Enclosing the natural occupation numbers of oxazole

Oxazole, C₃H₃NO, is the planar ring O–CH–N–CH–CH, numbered 1 to 5 in that order. The ring atoms lie on a circle in the yz plane, with z pointing from its centre to O1 and numbers increasing from +z towards +y, and outside bonds are radial. It has O1–C2 = 1.35, C2–N3 = 1.30, N3–C4 = 1.37, C4–C5 = 1.38, C5–O1 = 1.34 and C–H = 1.09 Å. Ĥ is the Coulomb Hamiltonian of 6 π electrons (30 more are frozen) in 5 orbitals: π₁² π₂² π₃² of Hartree–Fock (RHF) in cc-pVDZ, and the 2 virtual π combinations closest to the STO-3G space. Its rounded integrals define a finite-basis problem, not the continuum one. Energies are in mEh, with totals counted from E(RHF) = −244.641 Eh. The Fock levels are π₁ −662 (57% on O1), π₂ −447 (46% on N3), π₃ −337 (40% on C5), π₄ 235 (37% on C2) and π₅ 328 (39% on C4). Percentages are uncertified weights of orbitals on atoms and, below, of vectors in excitations i → a of the RHF determinant (only the largest are listed).

ψ is the lowest of 50 ¹A′ states (in Cs), and n₁ ≥ … ≥ n₅ are the eigenvalues of its spin-summed one-electron density matrix. Given sharp floors L under its energy and β under the next level, bound them from the energies E and occupations of trial states φ: the normalized Møller–Plesset wavefunctions through a given order. Bounds are rounded outwards. Widths are taken from the printed bounds; other table entries, intermediate steps and diagnostics use unrounded values.

As an exception, sums of occupations come from their rounded bounds. The margin (±) from Weyl's inequality is rounded up.

The second ¹A′ level (30% π₃ → π₅), rounded down, is β = 271. A verified Cholesky factorization of Ĥ − β plus a rank-one term proves that only ψ lies below it (this step needs the whole matrix, and is not timed below). A converged Temple bound gives L ≈ −52.90746. By Eckart, the angle between φ and ψ has sin²θ ≤ (E − L)/(β − L). Half of any orbital's occupation is a probability, sin²α, and no measurement separates two states by more than their angle, so α moves by at most θ. By min–max this holds for each n_k.

Order 2 lies 2.1844 above L, so θ ≤ arcsin √(2.1844/323.907) ≈ 0.08222. Its n₄ = 0.0482 has α = 0.1558, so ψ's lies between 2 sin²(0.1558 − θ) and 2 sin²(0.1558 + θ), in [0.010, 0.112]. Its n₃ = 1.9514 has α = 1.4143, so ψ's lies between 2 sin²(1.4143 − θ) and 2 sin²(1.4143 + θ), in [1.888, 1.989]. Weyl's inequality with the trace distance gives only n₄ = 0.0482 ± 0.165, which does not even prove it positive. The last column divides by the uncertified true n₄ = 0.0731.
φ | dimension | ms to find φ | E − L | θ ≤ | true θ (uncertified) | n₃ of φ | of ψ | n₄ of φ | of ψ | width/n₄
RHF | 1 | <0.1 | 52.9 | 0.417 | 0.26 | 2 | [1.673, 2] | 0 | [0, 0.327] | 4.5
order 1 | 28 | 0.3 | 9.79 | 0.175 | 0.12 | 1.9754 | [1.841, 2] | 0.0255 | [0, 0.162] | 2.2
order 2 | 50 | 0.5 | 2.18 | 0.0823 | 0.056 | 1.9514 | [1.888, 1.989] | 0.0482 | [0.010, 0.112] | 1.4
order 3 | 50 | 0.6 | 0.511 | 0.0398 | 0.027 | 1.9380 | [1.907, 1.963] | 0.0611 | [0.036, 0.092] | 0.77
order 4 | 50 | 0.7 | 0.121 | 0.0193 | 0.013 | 1.9314 | [1.916, 1.945] | 0.0676 | [0.054, 0.083] | 0.40
order 6 | 50 | 0.8 | 0.00622 | 0.00439 | 0.0030 | 1.9270 | [1.9236, 1.9303] | 0.0721 | [0.0688, 0.0754] | 0.090
order 8 | 50 | 1 | 0.000259 | 0.000895 | 0.00060 | 1.9262 | [1.9254, 1.9269] | 0.0730 | [0.0722, 0.0737] | 0.021

With order 8's θ ≤ 0.000895:
occupation | φ's natural orbital | in φ | α | in ψ
n₁ | 85% π₁ | 1.99215 | 1.50811 | [1.99192, 1.99238]
n₂ | 79% π₂ | 1.95297 | 1.41685 | [1.9524, 1.9536]
n₃ | 94% π₃ | 1.92616 | 1.37745 | [1.9254, 1.9269]
n₄ | 100% π₄ | 0.07296 | 0.19218 | [0.0722, 0.0737]
n₅ | 100% π₅ | 0.05575 | 0.16775 | [0.0551, 0.0564]

The weak occupations, from n₄ on, add up to [0.1273, 0.1301], while 6 less the others gives [0.1271, 0.1303]. Between 0.02 and 1.98, a common rule for choosing active orbitals, lie n₂ to n₅, and provably no others. Lowering L by 0.1 would widen n₄ to [0.060, 0.087], by 1 to [0.037, 0.121] and by 10 to [0.0006, 0.2564].